H at 5 bohr from a metal: a lower bound from the local energy, built term by term

An electron is kept in z > 0 by a hard wall, and is at distance b from a nucleus B of charge 1, fixed on the z axis at z = 5. Its distance from B's mirror image A is a. The medium behind the wall gives each charge an image of −1 times that charge. E is the ground-state energy. In atomic units, without the constant Coulomb energy between A and B,
  H = −∇²/2 + V, with V = 1/a − 1/b − 1/(4z).
A large variational calculation gives E ≈ −0.452291 (computed), and the continuum starts at −0.03125. The task is to prove a lower bound without a basis set.

The configurations are 0 ≤ a − b ≤ 10 ≤ a + b. Let c = (a² + b² − 100)/(2ab), the cosine of the angle between the directions to A and B. Also z = (a² − b²)/20. The lowest state is unique and has no nodes, so it is a function of a and b. With Δ = ∇²,
  |∇a|² = 1, |∇b|² = 1, ∇a·∇b = c, Δa = 2/a, Δb = 2/b.

The local energy of φ = exp(−S) is
  W = Hφ/φ = V + ΔS/2 − |∇S|²/2.
For any state ψ of this form, integration by parts gives ⟨ψ|H − W|ψ⟩ = ∫|∇ψ − ψ∇φ/φ|²/2 ≥ 0, so E ≥ inf W (Barta's inequality). Here S must be finite inside the region. It may have cusps, but no kink across a surface, which would add a delta function to W. W is concave in the coefficients of S, so optimizing them is a convex problem with one constraint for each configuration, and only a few constraints are active. Adding a multiple of f to S changes W at the rate Δf/2 − ∇S·∇f. It can raise the best bound by at most its coefficient times the sum of these rates, weighted by the active constraints' Lagrange multipliers. Limits are for ε → 0⁺. Where W diverges, the constraint is that its leading coefficient is not negative, and the rates are those of that coefficient. The rates use the printed coefficients. Multipliers and optimized values are only computed. The multipliers add up to 1, apart from those where W diverges, and negligible ones are left out. “Proved” means that W ≥ the bound, with its denominators cleared, was verified rigorously for all configurations by Bernstein subdivision. Proved bounds are rounded down, and the gaps and their percentages come from the bounds and E as printed.

Start with S = αb + βa + γ ln(a² − b²), for which
  W = (β + 1)/a + (α − 1)/b − 1/(4z) − 2γa²/(a² − b²)² − 2γb²/(a² − b²)² + 4γabc/(a² − b²)² − (β + 2γa/(a² − b²))²/2 − (α − 2γb/(a² − b²))²/2 − c(α − 2γb/(a² − b²))(β + 2γa/(a² − b²)).
With γ = −0.3, β = 0.13 and α = 1, E ≥ −0.8 is proved, which leaves a gap of 0.35 to the computed E.
At the optimum, the active constraints are:
  (1) a = 40.09, b = 39.92: multiplier 0.63
  (2) a = 5.4, b = 4.6 (between A and B): multiplier 0.37
  (3) a = 10 + ε, b = ε (at B): εW → α − 1, multiplier 1.2
Constraint (2) lies on a = 5 + 0.5ℓ, b = 5 − 0.5ℓ for some ℓ, where
  W = −γ(10 + ℓ)²/(200ℓ²) − γ(100 − ℓ²)/(100ℓ²) − γ(10 − ℓ)²/(200ℓ²) − 1/(2ℓ) + 2(β + 1)/(10 + ℓ) + 2(α − 1)/(10 − ℓ) − (0.1γ(10 + ℓ)/ℓ + 0.1γ(10 − ℓ)/ℓ − α + β)²/2.

Each new term comes from a scan of simple ones, with constants sized from the variational wave function. Every candidate in turn is added, with all the coefficients roughly optimized, and one is picked by how much of the gap it closes, with a penalty for a long Δf. The other candidates shown are sampled afterwards, favouring those that gain, but leaving out any that beat it or nearly tie. Pairs of the candidates shown are tried too, though some may be skipped. A pair is kept only if it looks clearly better than those tried that include the term picked and have no tiny coefficient. The search also tries dropping a term that it added earlier, or changing any constant in it. These tries are reported only when they are adopted.

Round 1. About 55 candidates are tried for a term δf, including these:
  f = ln(300 + a² + b²), Δf = 4(1000 + a² + b²)/(300 + a² + b²)².
  f = ln(5 + b), Δf = 2/(b(5 + b)) − 1/(5 + b)².
  f = b²/a, Δf = 6/a − 4bc/a².
  f = ln(50 + ab), Δf = 2a/(b(50 + ab)) + 2b/(a(50 + ab)) + 2c/(50 + ab) − a²/(50 + ab)² − b²/(50 + ab)² − 2abc/(50 + ab)².
  f = b²/a², Δf = 6/a² + 2b²/a⁴ − 8bc/a³.
  f = (a − b)²/(30 + (a − b)²), Δf = 60(3000 − 390a² + 780ab − 390b² + a⁴ − 4a³b + 6a²b² − 4ab³ + b⁴)/(ab(30 + a² − 2ab + b²)³).
With all the coefficients optimized again:
  f | rates at (1), (2), (3) | weighted sum | best δ | bound
  ln(300 + a² + b²) | −0.050, 0.025, 0 | −0.022 | no gain (meaning under about 1% of what is left to gain)
  ln(5 + b) | −0.026, −0.15, 0.2 | 0.17 | 4.9 | −0.52
  b²/a | −1.3, −3.1, 0 | −2.0 | −0.28 | −0.48
  ln(50 + ab) | −0.053, −0.0037, 0.2 | 0.21 | 2.5 | −0.51
  b²/a² | −0.0070, −0.70, 0 | −0.26 | −1.4 | −0.61
  (a − b)²/(30 + (a − b)²) | 0.0036, 0.28, −0.036 | 0.063 | 4.3 | −0.65
Keep b²/a, so that S = αb + βa + γ ln(a² − b²) + δb²/a.
With δ = −0.28, γ = −0.4, β = 0.085 and α = 1.03, E ≥ −0.48 is proved, which leaves a gap of 0.028.
At the optimum, the active constraints are:
  (1) a = 9.1, b = 0.9 (between A and B): multiplier 0.45
  (2) a = 10.87, b = 0.87 (on the axis): multiplier 0.42
  (3) a = 1/ε + 5 + 4.75ε, b = 1/ε + 5 − 4.75ε (far away): W → −α²/2 − αβ − αδ − β²/2 − βδ − 200γ²/361 − δ²/2 − 200γ/361 − 5/19, multiplier 0.13
Constraint (2) lies on a = 10 + b, where
  W = (α − 1)/b + (β + 3δ + 1)/(10 + b) − 2δb/(10 + b)² − 2γ(10 + b)²/(100 + 20b)² + 4γb(10 + b)/(100 + 20b)² − 2γb²/(100 + 20b)² − 1/(4(5 + b)) − (α + β + 2δb/(10 + b) − δb²/(10 + b)² + 2γ(10 + b)/(100 + 20b) − 2γb/(100 + 20b))²/2.

Round 2. About 40 candidates are tried for a term ηf, including these:
  f = a/(a + b), Δf = 2/(a(a + b)) − 2(2 + c)/(a + b)² − 2a/(b(a + b)²) + 4a(1 + c)/(a + b)³.
  f = b(a − b)², Δf = 2a²/b − 12a − 4b²/a + 18b + 4ac − 8bc.
  f = a²/(100 + a²), Δf = 6/(100 + a²) − 14a²/(100 + a²)² + 8a⁴/(100 + a²)³.
  f = ln(a), Δf = 1/a².
With all the coefficients optimized again:
  f | rates at (1), (2), (3) | weighted sum | best η | bound
  a/(a + b) | −0.0017, −0.0049, 0 | −0.0028 | −0.46 | −0.4789
  b(a − b)² | −6.4, −3.8, 0 | −4.5 | −0.00028 | −0.4787
  a²/(100 + a²) | 0.057, −0.044, 0 | 0.0072 | 1.6 | −0.4680
  ln(a) | 0.114, −0.0881, 0 | 0.014 | 1.1 | −0.4670
Keep ln(a), so that S = αb + βa + γ ln(a² − b²) + δb²/a + η ln(a).
With η = 1, δ = −0.21, γ = −0.47, β = −0.0035 and α = 1.025, E ≥ −0.4672 is proved, which leaves a gap of 0.015.
At the optimum, the active constraints are:
  (1) a = 10.25, b = 0.92: multiplier 0.71
  (2) a = 9.05, b = 0.95 (between A and B): multiplier 0.17
  (3) a = 19.72, b = 19.28: multiplier 0.09
  (4) a = 9.74, b = 0.93: multiplier 0.03

Round 3. About 35 candidates are tried for a term ζf, including these:
  f = b²/(10 + b²), Δf = 6/(10 + b²) − 14b²/(10 + b²)² + 8b⁴/(10 + b²)³.
  f = ln(20 + ab), Δf = −(2000 − 60a² − 60b² − a³b − ab³)/(ab(20 + ab)²).
  f = b²/a².
  f = b/a, Δf = 2/(ab) − 2c/a².
  f = (a − b)⁴, Δf = 8(a − b)³/a − 8(a − b)³/b + 24(1 − c)(a − b)².
  f = 1/(a + b), Δf = −200/(ab(a + b)³).
With all the coefficients optimized again:
  f | rates at (1), (2), (3), (4) | weighted sum | best ζ | bound
  b²/(10 + b²) | 0.073, 0.067, −0.0026, 0.071 | 0.065 | 0.14 | −0.4588
  ln(20 + ab) | −0.029, −0.018, −0.074, −0.024 | −0.031 | −0.24 | −0.4618
  b²/a² | 0.011, 0.017, −0.033, 0.013 | 0.0081 | 0.099 | −0.4663
  b/a | 0.0086, 0.0079, −0.017, 0.0086 | 0.0062 | 0.097 | −0.4665
  (a − b)⁴ | −280, 3800, 0.42, 1800 | 500 | 0.0000025 | −0.4665
  1/(a + b) | 0.00291, −0.0116, 0.00103, −0.00239 | 0.00012 | no gain
Keep b²/(10 + b²), so that S = αb + βa + γ ln(a² − b²) + δb²/a + η ln(a) + ζb²/(10 + b²).
With ζ = 0.14, η = 1, δ = −0.197, γ = −0.46, β = −0.006 and α = 1, E ≥ −0.459 is proved, which leaves a gap of 0.0067.
At the optimum, the active constraints are:
  (1) a = 9.56, b = 1.2: multiplier 0.68
  (2) a = 11.35, b = 1.35 (on the axis): multiplier 0.28
  (3) a = 15.17, b = 14.62: multiplier 0.04
  (4) a = 10 + ε, b = ε (at B): εW → α − 1, multiplier 0.21

Round 4. About 25 candidates are tried for a term κf, including these:
  f = a/(a + b).
  f = b²/(3 + b²), Δf = −6(b² − 9)/(3 + b²)³.
  f = b/a.
  f = ab/(30 + a + b), Δf = 2a/(b(30 + a + b)) + 2b/(a(30 + a + b)) + 2c/(30 + a + b) − 2a(2 + c)/(30 + a + b)² − 2b(2 + c)/(30 + a + b)² + 4ab(1 + c)/(30 + a + b)³.
  f = (a − b)³, Δf = −6a²/b + 30a + 6b²/a − 30b − 12ac + 12bc.
With all the coefficients optimized again:
  f | rates at (1), (2), (3), (4) | weighted sum | best κ | bound
  a/(a + b) | 0.0216, 0.0199, 0.00815, −0.1 | −0.00041 | no gain
  b²/(3 + b²) | −0.10, −0.15, −0.0019, 0 | −0.11 | −0.035 | −0.4566
  b/a | −0.0167, −0.0196, −0.0305, 0.1 | 0.0029 | 0.025 | −0.4588
  ab/(30 + a + b) | −0.038, −0.076, −0.25, 0.25 | −0.0046 | −0.030 | −0.4588
  (a − b)³ | 184, −196, 1.16, −300 | 7.3 | no gain
Keep b²/(3 + b²), so that S = αb + βa + γ ln(a² − b²) + δb²/a + η ln(a) + ζb²/(10 + b²) + κb²/(3 + b²).
With κ = −0.034, ζ = 0.21, η = 1.1, δ = −0.203, γ = −0.48, β = −0.0127 and α = 1.0035, E ≥ −0.4567 is proved, which leaves a gap of 0.0044.
At the optimum, the active constraints are:
  (1) a = 9.96, b = 1.6: multiplier 0.38
  (2) a = 11.6, b = 1.8: multiplier 0.31
  (3) a = 9.62, b = 0.48: multiplier 0.28
  (4) a = 13.6, b = 13: multiplier 0.03

Round 5. Try other constants in the term b²/(10 + b²), written as b²/(k + b²):
  k = 2: −0.4599
  k = 5: −0.4581
  k = 30: −0.4549
  k = 50: −0.4546
Keep k = 50, so that S = αb + βa + γ ln(a² − b²) + δb²/a + η ln(a) + ζb²/(50 + b²) + κb²/(3 + b²).
With κ = −0.003, ζ = 0.95, η = 1.5, δ = −0.256, γ = −0.607, β = −0.0273 and α = 1.0002, E ≥ −0.4547 is proved, which leaves a gap of 0.0024.

So far, S = 1.0002b − 0.0273a − 0.607 ln(a² − b²) − 0.256b²/a + 1.5 ln(a) + 0.95b²/(50 + b²) − 0.003b²/(3 + b²)
gives E ≥ −0.4547. The gap is 0.69% of the first one, and 0.57% of the binding energy. Optimized, all the terms give −0.4546, and leaving out one that was added earlier would give:
  without b²/a: −0.562
  without ln(a): −0.4633
  without b²/(50 + b²): −0.4651

The search went further. Those steps are left out, as each gained little or was not proved, but they did lead to a better bound. The best one proved is E ≥ −0.45425, which leaves a gap of 0.0020, and comes from
  S = 1.0078b − 0.0183a − 0.6 ln(a² − b²) − 0.261b²/a + 1.4 ln(a) + 0.94b²/(50 + b²) − 0.008b²/(3 + b²) − 0.00006b(a − b)².